Contact forces on a line: energy bounds for AABBC with masses 2 : 1 : 1

Particles on a continuous line, at zero total momentum, have H = Σpᵢ²/2mᵢ − Σgᵢⱼ δ(xᵢ − xⱼ), with ħ = 1, masses m_A = 2, m_B = 1 and m_C = 1, and couplings g_AA = 0, g_AB = 2, g_AC = 0, g_BB = 1 and g_BC = 3. Like particles are bosons. Bound the bottom E of the spectrum of AABBC, and test its stability.

Bounds given as decimals are rounded outwards (lower ones down, upper ones up), and decimal values of ε down. Percentages come from the printed numbers.

Pairs. If the kinetic energy is shared out as Σaᵢⱼpᵢⱼ², with pᵢⱼ conjugate to xᵢ − xⱼ, each attractive pair contributes at least −g²/4a. With μ the reduced mass, the naive a = 1/(8μ) drops the pairs' overall motion, and Hall and Post's a = (mᵢ + mⱼ)/(2μΣm) does not. Their optimized version also mixes spectators' momenta into each pᵢⱼ (particles are numbered alphabetically). Percentages are gaps to the best upper bound, relative to its size.
The attractive pairs AB, BB and BC get a = (3/16, 1/4, 1/4) and E ≥ 4 × (−16/3) − 1 + 2 × (−9) = −121/3 (167%), or a = (9/28, 2/7, 2/7) and E ≥ 4 × (−28/9) − 7/8 + 2 × (−63/8) = −2093/72 (93%). With p₁₃ = (p₁ − p₃)/2 − (1/20)p₂ + (3/100)p₄ − (17/200)p₅, p₃₄ = (p₃ − p₄)/2 and p₃₅ = (p₃ − p₅)/2 + (11/105)(p₁ + p₂) − (1/210)p₄, the shares can be a = (0.41229, 0.21179, 0.63770), rounded down, and E ≥ −17.94 (19%).

Orderings. Cut space into the orderings of the particles, and split each contact's g into shares y and y′ for the two orderings that meet there. In one ordering, give the particles numbers u that step up by y from left to right. Completing the squares |∂ᵢΨ + 2mᵢuᵢΨ|², with Σmu shifted to 0, absorbs those shares and leaves the energy ε = −2[Σmu² − (Σmu)²/Σm], so E ≥ min ε. One choice is y = g/2. Another is Barta's, 2mᵢuᵢ = −∂ᵢ ln ψ for ψ = exp(−Σκᵢⱼ|xᵢ − xⱼ|) with κ = μg, and then ε is ψ's local energy. Mirror images are counted together.
Here κ = 0 (AA), 4/3 (AB), 0 (AC), 1/2 (BB) and 3/2 (BC).
ordering | ε for y = g/2 | 2mu from ψ | its ε
AABBC | −111/7 | −8/3, −8/3, 2/3, 5/3, 3 | −29/3
AABCB | −213/7 | −8/3, −8/3, 2/3, 0, 14/3 | −44/3
AACBB | −9 | −8/3, −8/3, −3, 11/3, 14/3 | −77/3
ABABC | −223/7 | −8/3, −2, 0, 5/3, 3 | −29/3
ABACB | −19 | −8/3, −2, 0, 0, 14/3 | −44/3
ABBAC | −108/7 | −8/3, −2, −1, 8/3, 3 | −95/9
ABBCA | −159/7 | −8/3, −2, −1, 3, 8/3 | −95/9
ABCAB | −160/7 | −8/3, −2, 0, 0, 14/3 | −44/3
ABCBA | −59 | −8/3, −2, 0, 2, 8/3 | −68/9
ACABB | −33/7 | −8/3, −3, −8/3, 11/3, 14/3 | −77/3
ACBAB | −178/7 | −8/3, −3, 1, 0, 14/3 | −53/3
BAABC | −103/7 | −14/3, 0, 0, 5/3, 3 | −151/9
BAACB | −45/7 | −14/3, 0, 0, 0, 14/3 | −196/9
BABAC | −124/7 | −14/3, 0, −1, 8/3, 3 | −53/3
BACAB | −4 | −14/3, 0, 0, 0, 14/3 | −196/9
BBAAC | −33/7 | −14/3, −11/3, 8/3, 8/3, 3 | −77/3
Halving is limited by ABCBA, where u = (0, 1, 5/2, 4, 5) and E ≥ −2[293/4 − (35/2)²/7] = −59 (291%). Barta's choice is limited by AACBB, and gives E ≥ −77/3 (70%).

Best shares. Maximizing min ε, with y + y′ ≥ g at each contact, is a convex problem, whose solution is rounded here. The last column compares its multipliers with the orderings' probabilities in the best one-term trial state, each rounded so that they add up to 1.
ordering | y | ε | probability
AABBC | 0, 1.06, 0.5, 1.37 | −15.49 | 0.071 / 0.084
AABCB | 0, 0.87, 0.5, 1.63 | −15.43 | 0.068 / 0.068
AACBB | 0, −0.61, 2.5, 0.5 | −15.47 | 0.060 / 0.046
ABABC | 0.19, 0.94, 0.78, 1.15 | −15.48 | 0.076 / 0.090
ABACB | 0.08, 1.13, 0.11, 1.85 | −15.50 | 0.070 / 0.073
ABBAC | 0.31, 0.5, 1.22, 0.76 | −15.41 | 0.063 / 0.076
ABBCA | 0.34, 0.5, 1.97, −0.76 | −15.55 | 0.058 / 0.073
ABCAB | 0.08, 1.32, −0.11, 1.85 | −15.50 | 0.066 / 0.071
ABCBA | 0.15, 1.03, 1.03, 0.15 | −15.39 | 0.029 / 0.042
ACABB | −0.54, 0.61, 1.87, 0.5 | −15.52 | 0.056 / 0.043
ACBAB | −0.68, 1.68, 0.13, 1.66 | −15.37 | 0.066 / 0.061
BAABC | 1.81, 0, 0.97, 0.95 | −15.48 | 0.082 / 0.075
BAACB | 1.92, 0, −0.04, 2.05 | −15.46 | 0.072 / 0.061
BABAC | 1.69, 0.09, 1.03, 0.68 | −15.53 | 0.070 / 0.063
BACAB | 1.92, 0.04, 0.04, 1.92 | −15.38 | 0.034 / 0.029
BBAAC | 0.5, 1.91, 0, 0.54 | −15.42 | 0.059 / 0.045
So E ≥ −15.55, and with six decimals in y, E ≥ −15.47 (2.5%, 0.1 s).

Upper bounds. The state exp(−Σ c × gap between neighbours) is continuous if each rate c depends only on the two groups that the gap separates, and an ordering then has weight Π1/c, as does its mirror image.
Barta's ψ has c = 8/3 (A|ABBC), 14/3 (B|AABC), 3 (C|AABB), 16/3 (AA|BBC), 14/3 (AB|ABC), 17/3 (AC|ABB), 25/3 (BB|AAC) and 14/3 (BC|AAB), and the weighted mean of its ε gives E ≤ −14.35. Rates (3.5, 4.2, 3.4, 5.7, 5.3, 6.1, 7.5, 5.1) give −14.94, and a sum of six such terms gives −15.10 (13 s).

Result. The same method bounds the fragments, whose energies are the break-up thresholds. For the whole cluster, −15.47 ≤ E ≤ −15.10. The thresholds obey E(ABBC) ≥ −10.32, E(AABB) ≥ −8.05, E(AABC) ≥ −5.85 and E(BBC) + E(AA) ≥ −5.82, and the rest are no lower than the last, so AABBC is stable by at least 4.7.